Linear HHeH³⁺ along a magnetic field of 2.4e8 T

Nuclei of charges 1, 2 and 1 are fixed on the z axis at −0.4, 0 and 0.4, at distances r₁, r₂ and r₃ from the electron. In atomic units the nonrelativistic electron has H = ½(p + A)² − 500 − 1/r₁ − 2/r₂ − 1/r₃, with A = 500(−y, x, 0), so B = 1000, and the lowest Landau level is at 0. In the 3D continuum, enclose E, the lowest level with L_z = −2.

Bounds, including those on constants and percentages, are rounded outwards (lower ones down, upper ones up), as are the least and greatest depths. Gaps and percentages come from the printed numbers.

A share 0.034 of p²/2 holds the united charge's level n = 3 at −(8/9)/0.034, and lowers the Landau level by 1500(1 − √0.966) ≈ 25.7, so E ≥ −51.9.

The Landau level n costs 1000n. Let Vₙ(z) be the attraction's element between levels 0 and n. A unit charge at the origin has V₀ = √500·[(3 − 4ζ² + 4ζ⁴)g + 6ζ − 4ζ³]/8, with ζ = √500·|z| and g = √π exp(ζ²) erfc ζ. That peaks at (3/8)√(500π) ≤ 14.87, where (Vₙ/V₀)² = 1/12, 3/128 and 5/512 for n = 1, 2, 3, and falls as 1/|z| − 0.003/|z|³. On n ≥ 1, a computed matrix norm gives 1/r ≤ 0.53n√B, so the attraction uses at most 4·0.53/√1000 ≤ 0.068 of those levels' cost. Completing the square on them puts E between the lowest levels of the 1D wells V₀ (of all the nuclei) and
  W = V₀ + Y/0.932,  Y = Σ Vₙχₙ over all n ≥ 1.
Freezing z gives χₙ = Vₙ/(1000n), and Schur's test allows the smoothed χₙ = (1000n + ½p_z²)⁻¹Vₙ. The table's Y is summed from unrounded Vₙ.
z | axial attraction | V₀ | V₁ | V₂ | frozen Y | smoothed Y
0 | ∞ | 34.6 | 8.63 | 4.6 | 0.090 | 0.073
0.2 | 16.7 | 15.7 | 0.508 | 0.041 | 2.6e-4 | 2.9e-4
0.4 | ∞ | 21.0 | 4.34 | 2.3 | 0.023 | 0.019
0.42 | 56.0 | 19.9 | 3.68 | 1.7 | 0.016 | 0.014
0.44 | 30.7 | 18.0 | 2.60 | 1.0 | 0.0073 | 0.0074
0.48 | 17.8 | 14.5 | 1.17 | 0.29 | 0.0014 | 0.0017
0.56 | 10.9 | 10.2 | 0.309 | 0.033 | 9.6e-5 | 1.1e-4
0.8 | 5.83 | 5.77 | 0.0328 | 6.6e-4 | 1.1e-6 | 1.1e-6
2 | 2.04 | 2.04 | 9.78e-4 | 1.2e-6 | 9.6e-10 | 9.6e-10

The nodes of u″ = −q²u, q² = 2(depth + ε), count the levels below ε. Take ε = −20.4 with the frozen W's greatest depth in each step, and ε = −16.9 with V₀'s least. Start from u′(0) = 0, by symmetry, and carry q and u′/u unrounded.
z | greatest | q | final u′/u | least | q | final u′/u
0 to 0.03 | 34.8 | 5.37 | −0.872 | 31.3 | 5.37 | −0.872
0.03 to 0.05 | 31.5 | 4.71 | −1.34 | 27.9 | 4.69 | −1.34
0.05 to 0.07 | 28 | 3.90 | −1.69 | 24.8 | 3.97 | −1.70
0.07 to 0.09 | 25 | 3.03 | −1.94 | 22.3 | 3.29 | −1.98
0.09 to 0.12 | 22.4 | 2.00 | −2.19 | 19.4 | 2.24 | −2.27
0.12 to 0.16 | 19.6 | 1.26i | −2.33 | 17 | 0.447 | −2.50
0.16 to 0.26 | 17.1 | 2.57i | −2.18 | 15.1 | 1.90i | −2.85
0.26 to 0.34 | 17.8 | 2.28i | −2.13 | 15.1 | 1.90i | −3.32
0.34 to 0.42 | 21.1 | 1.18 | −2.71 | 17.7 | 1.26 | −4.70
0.42 to 0.51 | 20 | 0.894i | −3.49 | 12.4 | 3.00i | −6.65
Beyond 0.51 the depths 12.6 and 0 add a node if u′/u < −3.95 and −5.81. With 0 and 1 nodes in z > 0, −20.4 ≤ E ≤ −16.9.

With fine steps, and χ₁ to χ_N smoothed and used in the trial f(z)(|0⟩ + Σχₙ|n⟩):
N | lower | upper | gap/binding | seconds
0 | −18.654 | −18.637 | 0.091% | 0.7
1 | −18.6529 | −18.6489 | 0.021% | 0.6
3 | −18.6528 | −18.6504 | 0.013% | 0.6
10 | −18.6528 | −18.6505 | 0.012% | 0.6
40 | −18.6528 | −18.6505 | 0.012% | 0.7
Relative gaps use the electron's binding energy at the best upper bound, 18.6505, or about 508 eV. The adiabatic approximation, which keeps V₀ alone, has its level between −18.6386 and −18.6377. So the fine steps account for a gap of at most 0.0049%, and that approximation misses between 0.063% and 0.081% of the binding. The binding energy is overstated 2.8 times by the shared kinetic energy.

The adiabatic state has ⟨V₀⟩ ≈ 21.3 and √⟨z²⟩ ≈ 0.230 (uncertified), and rms distance from the axis √(6/1000) ≈ 0.0775.

At spacing R the nuclei repel with (9/2)/R:
R | E from | to | total from | to
0.1 | −27.144 | −27.138 | 17.856 | 17.862
0.2 | −23.590 | −23.586 | −1.090 | −1.086
0.3 | −20.735 | −20.731 | −5.735 | −5.731
0.4 | −18.653 | −18.650 | −7.403 | −7.400
0.6 | −16.127 | −16.124 | −8.627 | −8.624
0.8 | −14.877 | −14.874 | −9.252 | −9.249
1.6 | −13.385 | −13.382 | −10.573 | −10.569
These points don't bracket a minimum. A lone He⁺ with L_z = −2 has its lowest level between −12.115 and −12.113, below every total here.